Stark shift of N-ethylmethylamine at 40 kV/cm

Treat N-ethylmethylamine (SMILES CCNC), with the dihedral C–C–N–C near 180°, as a rigid rotor with principal axes a, b and c, ignoring nuclear spin and any torsion or inversion (whose tunnelling can average away a component of a real dipole). Its calculated dipole (B3LYP/def2-SVPD) is 0.26 D along the b axis and 0.85 D along the c axis. With no angular momentum about the field, a state is a function of the field's direction n = (x, y, z) in the frame (a, b, c). In GHz, with its rounded rotational constants, a coupling of 0.5034 per D·kV/cm and L = −i n×∇ on the unit sphere,

H = 26.2 L_x² + 3.88 L_y² + 3.64 L_z² − 5.2y − 17.1z.

Bound its lowest eigenvalue E, and how well 40 kV/cm orients the dipole. All claims are about this model, not about experiment.

Bounds, including derived ones and any figure marked "at least", are rounded outwards (lower ones down, upper ones up), and the field term's minimum is rounded down. Gaps and percentages come from the printed bounds.

The field term alone gives E ≥ −17.8732. To use the kinetic energy, take Barta's bound E ≥ min Hψ/ψ with ψ = exp(k·n). The linear part of this local energy is (29.84k_y − 5.2)y + (30.08k_z − 17.1)z, when k_x = 0, and the rest is −26.2(n×k)_x² − 3.88(n×k)_y² − 3.64(n×k)_z². Cancelling the linear part, with k ≈ (0, 0.174, 0.568), proves E ≥ −9.27. The better choice k = (0, 0.125, 0.41) has

Hψ/ψ ≈ −1.47y − 4.767z − 0.709x² − 4.404y² + 2.686yz − 0.409z².

Add 4.83(x² + y² + z² − 1), which is zero, and complete the squares:

4.121x² + 0.4258(y + 3.154z − 1.726)² + 0.1861(z − 0.353)² − 6.122.

Done in exact fractions, this gives E ≥ −6.13.

From above, k = (0, 0.16, 0.53) has |⟨n⟩| = coth 2|k| − 1/(2|k|) = 0.342055, with |k| = 0.553624, and energy (0.342055/0.553624)(14.92·0.16² + 15.04·0.53² − 5.2·0.16 − 17.1·0.53). Hence E ≤ −3.267.

For a convergent ladder, keep the spherical harmonics up to J, and within the rest replace the field term by its minimum, about −17.8732. That lowers H and leaves only shell J + 1 coupled; higher shells lie above 3.64(J + 2)(J + 3) − 17.8732. At J = 0 the coupled levels solve E = −5.2²/[3(11.97 − E)] − 17.1²/[3(12.21 − E)], the rest of shell 1 lies at −10.35, and the bound is the least of all these.

J | lower | Ritz (upper) | gap/|E| | time
0 | −11 | 0 | 330% | 6 ms
1 | −3.51 | −3.20 | 9.3% | 4 ms
2 | −3.3297 | −3.3256 | 0.12% | 6 ms
3 | −3.328716 | −3.328683 | 0.00099% | 6 ms
4 | −3.3287100 | −3.3287097 | 9.0×10⁻⁶% | 7 ms

So the exponentials miss E by 84% from below and 1.9% from above, and the ladder passes them at J = 1 and J = 2. Second-order perturbation theory, −(5.2²/29.84 + 17.1²/30.08)/3 = −3.542, is too low by at least 0.21. Harmonic libration about the field, with quanta 11.75 and 30.60, gives half their sum less 17.8732, or 3.302, too high by at least 6.6. Taken alone, the dipole along b gives [−0.30033, −0.30032] and the dipole along c gives [−3.0599, −3.0598]; their sum is too low by at least 0.031.

E is concave in the field, and its slope against the relative field is −√(5.2² + 17.1²)⟨cos⟩, for the angle between dipole and field. At 39.6 and 40.4 kV/cm it is at least −3.26619 and −3.39173, against at most −3.3287 midway. So (−3.26619 + 3.3287)/0.01 ≤ √(5.2² + 17.1²)⟨cos⟩ ≤ (−3.3287 + 3.39173)/0.01, and for N-ethylmethylamine ⟨cos⟩ lies in [0.3497, 0.3527]. The last Ritz state has ⟨n⟩ = (0, 0.103, 0.336), uncertified, for a dipole along (0, 0.291, 0.957). The next eigenvalue of this H, 7.52 above E without a field, lies in [5.855695, 5.855699] by the last row's matrices, which is 9.18440 to 9.18441 above it.

Gaps and ratios use the printed bounds unless stated. Intermediate decimals and uncertified values are each rounded from full precision, but the libration estimate uses the printed ones. The comparisons with E use the table's best bounds, which are tighter than the worked exponentials'.